Four electrons on a sphere

Four electrons move on a continuous sphere of radius R = 0.5 bohr. In units of R and ħ²/mR², and with angular momenta l, H = Σ½lᵢ² + ΣV over six pairs, with V = 0.5/r along the chord r. E is the lowest level of symmetry ⁵Dᵉ.

Bounds are rounded outwards (lower ones down, upper ones up). Gaps come from the printed numbers.

Shells l = 0, 1, 2, 3, … have energies 0, 1, 3, 6, … This symmetry first occurs in the configuration sp²d, and has 1, 2, 3, 1, 5, 2, 4, … multiplets at kinetic energies 5, 8, 10, 12, 13, 14, 15, … So r ≤ 2 gives E ≥ 5 + 6 × 0.25 = 6.5.

In Legendre polynomials 1/r = ΣPₖ and r = 4/3 − (4/5)P₁ − (4/21)P₂ − (4/45)P₃ − … By exchange symmetry and angular momentum J, that state and the first of some other symmetries have these numbers of pairs.
pair | J | ⟨1/r⟩ = ⟨P₀⟩ + ⟨P₁⟩ + … | ⟨r⟩ | ⁵Dᵉ | ⁵Pᵉ | ⁵Fᵉ | ³Sᵉ
sp, antisymmetric | 1 | 1 − 1/3 = 2/3 | 8/5 | 2 | 2 | 2 | 3/2
sp, symmetric | 1 | 1 + 1/3 = 4/3 | 16/15 | 0 | 0 | 0 | 1/2
sd, antisymmetric | 2 | 1 + 0 − 1/5 = 4/5 | 48/35 | 1 | 1 | 1 | 1
p², antisymmetric | 1 | 1 + 0 − 1/5 = 4/5 | 48/35 | 1 | 1 | 1 | 0
p², symmetric | 2 | 1 + 0 + 1/25 = 26/25 | 232/175 | 0 | 0 | 0 | 1
pd, antisymmetric | 1 | 1 − 1/15 + 1/5 − 9/35 = 92/105 | 48/35 | 9/10 | 1/2 | 0 | 3/2
pd, antisymmetric | 2 | 1 + 1/5 − 1/5 − 3/35 = 32/35 | 128/105 | 1/6 | 3/2 | 2/3 | 0
pd, antisymmetric | 3 | 1 − 2/5 + 2/35 − 3/245 = 158/245 | 1208/735 | 14/15 | 0 | 4/3 | 0
pd, symmetric | 1 | 1 + 1/15 + 1/5 + 9/35 = 32/21 | 128/105 | 0 | 0 | 0 | 1/2
For ⁵Dᵉ, first order is 5 + 0.5 × (1.3333 + 0.8000 + 0.8000 + 0.7886 + 0.1524 + 0.6019), so E ≤ 7.239. Bazley's V ≥ Π(ΠV⁻¹Π)⁻¹Π, with Π projecting on this configuration, puts 1/⟨r⟩ for ⟨1/r⟩, giving 5 + 0.5 × (1.2500 + 0.7292 + 0.7292 + 0.6563 + 0.1367 + 0.5679) ≈ 7.035. The untouched levels start at 8, so E ≥ 7.034.

Projecting V + c on all products under a kinetic cut leaves the others above cut − 6c. For example 1/(V + 4.7) ≈ 0.194 − 0.0151P₁ − 0.0127P₂ − 0.0109P₃ − … Against Rayleigh–Ritz there, relative to the Coulomb shift 2.23:
cut | multiplets | c | lower | upper | gap | time
12 | 6 | 0.7 | 7.201 | 7.229 | 1.3% | 60 ms
15 | 14 | 1.2 | 7.210 | 7.229 | 0.85% | 0.10 s
20 | 31 | 2.1 | 7.2197 | 7.2268 | 0.32% | 0.27 s
27 | 75 | 3.2 | 7.2230 | 7.2262 | 0.14% | 0.62 s
36 | 164 | 4.7 | 7.2241 | 7.2261 | 0.090% | 6.8 s (with set-up for all rows)
At the last cut c = 0 would give 7.2183. Altogether 7.2241 ≤ E ≤ 7.2261. In the trial state's main configurations, the projected (and trial) state has weight 0.998 (0.998) in sp²d, 0.001 (0.001) in spdf and 0.001 (0.001) in p²d², and its pairs average P₁ ≈ −0.189 (−0.189), P₂ ≈ −0.032 (−0.032) and P₃ ≈ −0.045 (−0.045).

The same method encloses those other symmetries' lowest levels.
symmetry | first in | first order | lowest level | against E
⁵Pᵉ | sp²d | 5 + 0.5 × (1.3333 + 0.8000 + 0.8000 + 0.4381 + 1.3714) ≈ 7.371 | [7.3472, 7.3507] | 0.1211 to 0.1266 above
⁵Fᵉ | sp²d | 5 + 0.5 × (1.3333 + 0.8000 + 0.8000 + 0.6095 + 0.8599) ≈ 7.201 | [7.1870, 7.1891] | 0.0350 to 0.0391 below
³Sᵉ | sp²d | 5 + 0.5 × (1.0000 + 0.6667 + 0.8000 + 1.0400 + 1.3143 + 0.7619) ≈ 7.791 | [7.633, 7.714] | 0.4069 to 0.4899 above